A characteristic polynomial for two bosons and an impurity on a single bond

The bond ⟨ij⟩ is 1–2. Two bosons hop with amplitude −t and an impurity with −t′. Two bosons on one site have energy U, and each boson on the impurity's site adds V. Enclose the lowest eigenvalue E₀ for
  (a) t = 2; t′ = 1; U = −4; V = 2
  (b) t = 1; t′ = 4; U = 12; V = −1
  (c) t = 1; t′ = 4; U = −4; V = 1
  (d) t = 1; t′ = 2; U = 12; V = 1

Bounds are rounded outwards (lower ones down, upper ones up). Percentages come from the rounded numbers as printed.

(a) Let ψ depend on the particles' sites, in the order named. No off-diagonal element is positive, so by Perron–Frobenius some ground state is nonnegative and has every symmetry. Up to the site permutation (1 2), and exchanging the bosons, the amplitudes (with their weights) are ψ₁ on [1,1,1] (2), ψ₂ on [1,1,2] (2), ψ₃ on [1,2,1] (4). The weight w counts the configurations that share an amplitude. H is symmetric for the squared norm Σ wψ², and ⟨H⟩ = Σ wψ(Hψ)/Σ wψ². On the amplitudes, H acts as
  (Hψ)₁ = −ψ₂ − 4ψ₃
  (Hψ)₂ = −ψ₁ − 4ψ₂ − 4ψ₃
  (Hψ)₃ = −2ψ₁ − 2ψ₂ + ψ₃
The sums of the principal minors, size by size, are −4 + 1 = −3; −1 − 8 − 12 = −21; 15. So q(x) = det(x − H) = x³ + 3x² − 21x − 15.

Expand about a whole number just below the spectrum: q(−7 + u) = u³ − 18u² + 84u − 64. The roots u are real because H is Hermitian, and positive because the signs alternate. With cₖ the coefficient of uᵏ, Σ 1/u = −c₁/c₀ and Σ 1/u² = (c₁² − 2c₀c₂)/c₀², and each sum exceeds the term of the lowest root. Σ 1/u = 21/16 gives E₀ ≥ −6.2381 (Newton's step), and Σ 1/u² = (84² − 2·64·18)/64² gives E₀ ≥ −7 + 64/√4752 ≥ −6.0716. The quotient of the sums is a weighted mean of the roots, so E₀ ≤ −7 + 84·64/4752 ≤ −5.8686. The trial state ψ = (2, 5, 2) has Hψ = (−13, −30, −12) and ⟨H⟩ = (−52 − 300 − 96)/(8 + 50 + 16) = −224/37 ≤ −6.0540.

Hence −6.0716 ≤ E₀ ≤ −6.0540, a gap of 0.86% of the trial energy's depth below the best unsymmetrized configuration (at −4). Numerically (uncertified) E₀ ≈ −6.0578, so the lower bound has 78% of the slack.

(b) Now
  (Hψ)₁ = 10ψ₁ − 4ψ₂ − 2ψ₃
  (Hψ)₂ = −4ψ₁ + 12ψ₂ − 2ψ₃
  (Hψ)₃ = −ψ₁ − ψ₂ − 5ψ₃
The minors add to 10 + 12 − 5 = 17; 104 − 52 − 62 = −10; −580. So q(x) = x³ − 17x² − 10x + 580.

Now q(−6 + u) = u³ − 35u² + 302u − 188. Σ 1/u = 151/94 gives E₀ ≥ −5.3775, and Σ 1/u² = (302² − 2·188·35)/188² gives E₀ ≥ −6 + 188/√78044 ≥ −5.3271. Their quotient gives E₀ ≤ −6 + 302·188/78044 ≤ −5.2725. The trial state ψ = (1, 1, 6) has Hψ = (−6, −4, −32) and ⟨H⟩ = (−12 − 8 − 768)/(2 + 2 + 144) = −197/37 ≤ −5.3243.

Hence −5.3271 ≤ E₀ ≤ −5.3243, a gap of 0.065% of the trial energy's depth below the best unsymmetrized configuration (at −1). Numerically E₀ ≈ −5.32582, so the upper bound has 54% of the slack.

(c) Now
  (Hψ)₁ = −2ψ₁ − 4ψ₂ − 2ψ₃
  (Hψ)₂ = −4ψ₁ − 4ψ₂ − 2ψ₃
  (Hψ)₃ = −ψ₁ − ψ₂ − 3ψ₃
The minors add to −2 − 4 − 3 = −9; −8 + 4 + 10 = 6; 20. So q(x) = x³ + 9x² + 6x − 20.

Now q(−8 + u) = u³ − 15u² + 54u − 4. Σ 1/u = 27/2 gives E₀ ≥ −7.9260, and Σ 1/u² = (54² − 2·4·15)/4² gives E₀ ≥ −8 + 4/√2796 ≥ −7.9244. Their quotient gives E₀ ≤ −8 + 54·4/2796 ≤ −7.9227. The trial state ψ = (9, 11, 4) has Hψ = (−70, −88, −32) and ⟨H⟩ = (−1260 − 1936 − 512)/(162 + 242 + 64) = −103/13 ≤ −7.9230.

Hence −7.9244 ≤ E₀ ≤ −7.9230, a gap of 0.036% of the trial energy's depth below the best unsymmetrized configuration (at −4). Numerically E₀ ≈ −7.92434, so the upper bound has 96% of the slack.

(d) Now
  (Hψ)₁ = 14ψ₁ − 2ψ₂ − 2ψ₃
  (Hψ)₂ = −2ψ₁ + 12ψ₂ − 2ψ₃
  (Hψ)₃ = −ψ₁ − ψ₂ − ψ₃
The minors add to 14 + 12 − 1 = 25; 164 − 16 − 14 = 134; −224. So q(x) = x³ − 25x² + 134x + 224.

Now q(−2 + u) = u³ − 31u² + 246u − 152. Σ 1/u = 123/76 gives E₀ ≥ −1.3822, and Σ 1/u² = (246² − 2·152·31)/152² gives E₀ ≥ −2 + 152/√51092 ≥ −1.3276. Their quotient gives E₀ ≤ −2 + 246·152/51092 ≤ −1.2681. The trial state ψ = (1, 1, 6) has Hψ = (0, −2, −8) and ⟨H⟩ = (−4 − 192)/(2 + 2 + 144) = −49/37 ≤ −1.3243.

Hence −1.3276 ≤ E₀ ≤ −1.3243, a gap of 0.14% of the trial energy's depth below the best unsymmetrized configuration (at 1). Numerically E₀ ≈ −1.32613, so the upper bound has 55% of the slack.